The best order of 6 unequal ions on a ring

6 classical particles move on a circle of radius 1: 3 of kind A (charge q = 1) and 3 of kind B (charge q = 2). A pair at chord distance r adds qq′/r. Find the order in the ground state, and enclose its energy E₀.

Bounds, including the cost of other orders, are rounded outwards (lower ones down, upper ones up), and the closest rival's energy down and its slack up. Percentages come from the printed bounds.

Clusters first. Each pair is best off diametrically opposite, which gives AA 3 × 0.5, AB 9 × 1, BB 3 × 2. So E₀ ≥ 16.5. The sum of a triple's three such pair energies has the minimum (certified as below) AAA 1.732 (×1), AAB 2.859 (×9), ABB 4.569 (×9), BBB 6.928 (×1). Each pair lies in 4 triples, and dividing the total by 4 gives E₀ ≥ 18.87. The 15 clusters of 4, divided by 6, give 20.75. The 6 clusters of 5, divided by 4, give 22.32.

In a fixed cyclic order a pair's angle θ stays between 0 and 2π, and with r = 2 sin(θ/2) its energy has a second derivative of at least (1/8)qq′. Under shifts δ with Σqδ = 0, the pairs' Taylor terms ½ × (1/8)qq′(δ − δ′)² add up to (9/16)Σqδ², as Σq = 9. So trial angles with net torques G (per radian) bound their whole order by E ≥ E_trial − Σ (4/9)G²/q. Take ABABAB at 0, 60, 120, 180, 240, 300 degrees. For each later particle, a row gives the distance, the pair energy and the torque on that particle, each calculated from the angles.
A₁ | 1, 2, 1.73205 | 1.73205, 0.57735, 0.16667 | 2, 1, 0 | 1.73205, 0.57735, −0.16667 | 1, 2, −1.73205
B₂ | 1, 2, 1.73205 | 1.73205, 2.3094, 0.66667 | 2, 1, 0 | 1.73205, 2.3094, −0.66667
A₃ | 1, 2, 1.73205 | 1.73205, 0.57735, 0.16667 | 2, 1, 0
B₄ | 1, 2, 1.73205 | 1.73205, 2.3094, 0.66667
A₅ | 1, 2, 1.73205
The torques on each particle cancel, so there is no slack.
The rows' pair energies sum to 6.1547 + 7.6188 + 3.57735 + 4.3094 + 2. The minimum for ABABAB is therefore in [23.66025, 23.66026].

trial for ABABAB | lower | upper | gap/E₀
equal spacing | 23.66025 | 23.66026 | only rounding
Measured from the final upper bound, the cluster bounds leave 30%, 20%, 12% and 5.7%.

The closest rival, AABABB, taken at 0, 46, 105, 165, 226, 301, has the torques 0.00112, 0.02533, 0.03811, 0.04583, −0.04885, −0.06155, so it can't go below its energy less its slack, 23.6848 − 0.0030 = 23.6818. Certifying all 3 orders (up to rotation and reflection) at their equilibria, in interval arithmetic, took under 0.01 s.
rank | order | spacings, each to the nearest degree | E, at least
1 | ABABAB | 60, 60, 60, 60, 60, 60 | 23.66025
2 | AABABB | 46, 59, 60, 60, 75, 59 | 23.6841
3 | AAABBB | 46, 46, 59, 75, 75, 59 | 23.7163
The first equilibrium's energy is at most 23.66026. So 23.66025 ≤ E₀ ≤ 23.66026, and the ground state is ABABAB. Any inequivalent order costs at least 0.023 more, about 0.097% of E₀.